Consistent marginals for the spin-1 Heisenberg chain with biquadratic exchange

Each site n ∈ ℤ has a spin Sₙ of length 1 (ħ = 1), and

H = Σₙ [Sₙ·Sₙ₊₁ + 2 (Sₙ·Sₙ₊₁)²].

Bound the ground-state energy per site, e, by requiring a cluster's density matrix to look translation invariant.

Gaps and percentages come from the printed, rounded numbers.

On S₁…S₅, sharing each term equally among its copies gives

K = (1/4) (S₁·S₂ + S₂·S₃ + S₃·S₄ + S₄·S₅) + (1/2) [(S₁·S₂)² + (S₂·S₃)² + (S₃·S₄)² + (S₄·S₅)²],

whose translates add up to H. The lowest sectors of K begin at 1.22759 for total spin 1 (15 multiplets), 1.468 for 2 (15) and 1.551 for 3 (10). So e ≥ 1.2275 (bounds are verified and rounded outwards). Averaged over translations, the true state has the same reduced density matrix (marginal) on S₁…S₄ and S₂…S₅, and minimizing ⟨K⟩ under that condition raises the bound to 1.2561. To see what matters, each row below requires one more operator to have the same mean on all its copies in the cluster. Each was picked for its gain and simplicity, from up to 13 tried at that step.

operator | copies' means in the previous optimal density matrix | e ≥ | part of the full gain so far
Sₙ·Sₙ₊₁ | −0.92, −0.66, −0.66, −0.92 | 1.2548 | 95%
Sₙ·Sₙ₊₂ | −0.300, −0.230, −0.300 | 1.2560 | 99.7%

The multipliers of these conditions add terms that cancel between translates. Rounded, they give the certificate

K′ = 0.15 S₁·S₂ + 0.35 S₂·S₃ + 0.35 S₃·S₄ + 0.15 S₄·S₅ + 0.5 (S₁·S₂)² + 0.5 (S₂·S₃)² + 0.5 (S₃·S₄)² + 0.5 (S₄·S₅)².

The multiplier of Sₙ·Sₙ₊₂ rounds to zero. The lowest sectors of K′ begin at 1.494 for total spin 0, 1.2546 for 1 and 1.370 for 2. So e ≥ 1.2546. The last row's 1.2560 uses the multipliers before rounding, and the full 1.2561 uses all the conditions, in separate certificates.

Matrix-product states of bond dimension χ give e ≤ 1.465 (χ = 2), 1.368 (χ = 4), 1.338 (χ = 8), 1.331 (χ = 16) and 1.330 (χ = 32). The best product state found has 2.000, so the correlation energy is about 0.670. The table's three lower bounds impose no condition, equal means for the terms of H, and equal marginals. The gap from the third to 1.330 is given relative to the correlation energy.

cluster | states | no condition | terms of H | marginals | gap | time
S₁S₂ | 9 | 1 | 1 | 1 | 49% | 0.03 s
S₁S₂S₃ | 27 | 1 | 1 | 1 | 49% | 0.06 s
S₁…S₄ | 81 | 1.214 | 1.219 | 1.219 | 17% | 0.1 s
S₁…S₅ | 243 | 1.2275 | 1.255 | 1.2561 | 11% | 0.2 s
S₁…S₆ | 729 | 1.206 | 1.2561 | 1.2561 | 11% | 0.3 s
S₁…S₇ | 2187 | 1.259 | 1.287 | 1.291 | 5.8% | 5 s

Hence 1.291 ≤ e ≤ 1.330. The lower bound comes from the marginals on S₁…S₇, by a separate certificate that is not printed. On S₁…S₇, operators outside H close 9% of the gap left at 1.287.

uncertified mean | optimum on 5 spins | on 7 | trial state
Sₙ·Sₙ₊₁ | −0.764 | −0.736 | −0.699
(Sₙ·Sₙ₊₁)² | 1.010 | 1.014 | 1.014
Sₙ·Sₙ₊₂ | −0.272 | −0.234 | −0.201

The optimum has entropy 1.58 bits on S₁…S₅ but 2.23 on S₁…S₄, a drop that no translation-invariant state can have. On S₁…S₇ the drop is 0.57 bits.

With coefficient g on O = (Sₙ·Sₙ₊₁)², equal marginals within S₁…S₆ and freshly optimized trial states with χ ≤ 16 give:

g | e ≥ | e ≤ | product state | gap | ⟨O⟩ at the optimum | in the trial state
0.5 | −0.367 | −0.355 | 0.000 | 3.4% | 1.555 | 1.719
1 | 0.232 | 0.300 | 1.000 | 9.7% | 1.058 | 1.075
2 | 1.2561 | 1.331 | 2.000 | 11% | 1.010 | 1.014
3 | 2.262 | 2.341 | 3.000 | 12% | 1.004 | 1.006
4 | 3.265 | 3.345 | 4.000 | 12% | 1.002 | 1.003